The Jordan–Wigner solution of the XY model on a hexagon

Each site has a spin ½ with Pauli matrices X, Y, Z, and a string is a product of these. Enclose the lowest eigenvalue E₀ of
  (a) H = −X₁X₂ − X₂X₃ − X₃X₄ − X₄X₅ − X₅X₆ − X₁X₆ − 3Y₁Y₂ − 3Y₂Y₃ + Y₃Y₄ − 3Y₄Y₅ − 3Y₅Y₆ + Y₁Y₆
  (b) H = −2X₁X₂ − 2X₂X₃ − X₃X₄ − X₄X₅ − 2X₅X₆ − 2X₁X₆ − 2Y₁Y₂ − 3Y₂Y₃ − Y₃Y₄ − Y₄Y₅ − 3Y₅Y₆ − 2Y₁Y₆

Bounds, including intermediate ones, are rounded outwards (lower ones down, upper ones up). Percentages come from the rounded numbers as printed.

(a) Let aⱼ = Z₁⋯Zⱼ₋₁Xⱼ and bⱼ = Z₁⋯Zⱼ₋₁Yⱼ, which all anticommute and square to 1. The parity Π = Z₁Z₂Z₃Z₄Z₅Z₆ commutes with H. Then X₁X₂ = ia₂b₁, X₂X₃ = ia₃b₂, X₃X₄ = ia₄b₃, X₄X₅ = ia₅b₄, X₅X₆ = ia₆b₅, X₁X₆ = −ia₁b₆Π, Y₁Y₂ = ia₁b₂, Y₂Y₃ = ia₂b₃, Y₃Y₄ = ia₃b₄, Y₄Y₅ = ia₄b₅, Y₅Y₆ = ia₅b₆, Y₁Y₆ = −ia₆b₁Π. So H = Σ Mⱼₖ iaⱼbₖ in each sector. Rotating the a's and the b's separately makes M diagonal, so the levels are Σ ±ε over its singular values ε. The level −Σε has Π = sign det M, and each change of a sign flips Π.

For Π = 1, M = [[0, −3, 0, 0, 0, 1], [−1, 0, −3, 0, 0, 0], [0, −1, 0, 1, 0, 0], [0, 0, −1, 0, −3, 0], [0, 0, 0, −1, 0, −3], [−1, 0, 0, 0, −1, 0]] and MMᵀ = [[10, 0, 3, 0, −3, 0], [0, 10, 0, 3, 0, 1], [3, 0, 2, 0, −1, 0], [0, 3, 0, 10, 0, 3], [−3, 0, −1, 0, 10, 0], [0, 1, 0, 3, 0, 2]], with characteristic polynomial x⁶ − 44x⁵ + 726x⁴ − 5524x³ + 19041x² − 24200x + 10000 = (x − 1)²(x² − 21x + 100)². Its roots x = ε² give
  ε² = 1, so ε = 1, twice
  ε² = 21/2 − √41/2, so 2.701 < ε < 2.702, twice
  ε² = 21/2 + √41/2, so 3.701 < ε < 3.702, twice
As det M = 100, no mode need be excited. The lowest level is at least −1 − 1 − 2.702 − 2.702 − 3.702 − 3.702 = −14.808 and at most −14.804.

For Π = −1, M = [[0, −3, 0, 0, 0, −1], [−1, 0, −3, 0, 0, 0], [0, −1, 0, 1, 0, 0], [0, 0, −1, 0, −3, 0], [0, 0, 0, −1, 0, −3], [1, 0, 0, 0, −1, 0]] and MMᵀ = [[10, 0, 3, 0, 3, 0], [0, 10, 0, 3, 0, −1], [3, 0, 2, 0, −1, 0], [0, 3, 0, 10, 0, 3], [3, 0, −1, 0, 10, 0], [0, −1, 0, 3, 0, 2]], with characteristic polynomial x⁶ − 44x⁵ + 726x⁴ − 5452x³ + 17457x² − 15488x + 4096 = (x³ − 22x² + 121x − 64)². Its roots x = ε² give
  0.76 < ε < 0.77, twice, where x³ − 22x² + 121x − 64 goes from about −1.3 to 0.22
  2.86 < ε < 2.87, twice, where it goes from about 1.1 to −1.1
  3.63 < ε < 3.64, twice, where it goes from about −1.6 to 3.1
As det M = −64, no mode need be excited. The lowest level is at least −0.77 − 0.77 − 2.87 − 2.87 − 3.64 − 3.64 = −14.56 and at most −14.500.

So −14.808 ≤ E₀ ≤ −14.804, and the ground state has Π = 1. The term-by-term bound, −20, is 35% deeper than this lower bound.

(b) For Π = 1, M = [[0, −2, 0, 0, 0, 2], [−2, 0, −3, 0, 0, 0], [0, −2, 0, −1, 0, 0], [0, 0, −1, 0, −1, 0], [0, 0, 0, −1, 0, −3], [2, 0, 0, 0, −2, 0]] and MMᵀ = [[8, 0, 4, 0, −6, 0], [0, 13, 0, 3, 0, −4], [4, 0, 5, 0, 1, 0], [0, 3, 0, 2, 0, 2], [−6, 0, 1, 0, 10, 0], [0, −4, 0, 2, 0, 8]], with characteristic polynomial x⁶ − 46x⁵ + 763x⁴ − 5390x³ + 13873x² − 936x + 16 = (x³ − 23x² + 117x − 4)². Its roots x = ε² give
  0.18 < ε < 0.19, twice, where x³ − 23x² + 117x − 4 goes from about −0.23 to 0.19
  2.74 < ε < 2.75, twice, where it goes from about 1.2 to −2.1
  3.92 < ε < 3.93, twice, where it goes from about −8.6 to 0.82
As det M = 4, no mode need be excited. The lowest level is at least −0.19 − 0.19 − 2.75 − 2.75 − 3.93 − 3.93 = −13.74 and at most −13.680.

For Π = −1, M = [[0, −2, 0, 0, 0, −2], [−2, 0, −3, 0, 0, 0], [0, −2, 0, −1, 0, 0], [0, 0, −1, 0, −1, 0], [0, 0, 0, −1, 0, −3], [−2, 0, 0, 0, −2, 0]] and MMᵀ = [[8, 0, 4, 0, 6, 0], [0, 13, 0, 3, 0, 4], [4, 0, 5, 0, 1, 0], [0, 3, 0, 2, 0, 2], [6, 0, 1, 0, 10, 0], [0, 4, 0, 2, 0, 8]], with characteristic polynomial x⁶ − 46x⁵ + 763x⁴ − 5582x³ + 18289x² − 23400x + 10000 = (x³ − 23x² + 117x − 100)². Its roots x = ε² give
  1.03 < ε < 1.04, twice, where x³ − 23x² + 117x − 100 goes from about −0.57 to 0.91
  2.4 < ε < 2.41, twice, where it goes from about 1.9 to −0.40
  4.01 < ε < 4.02, twice, where it goes from about −7.9 to 4.5
As det M = −100, no mode need be excited. The lowest level is at least −1.04 − 1.04 − 2.41 − 2.41 − 4.02 − 4.02 = −14.94 and at most −14.880.

So −14.940 ≤ E₀ ≤ −14.880, and the ground state has Π = −1. The term-by-term bound, −22, is 47% deeper than this lower bound.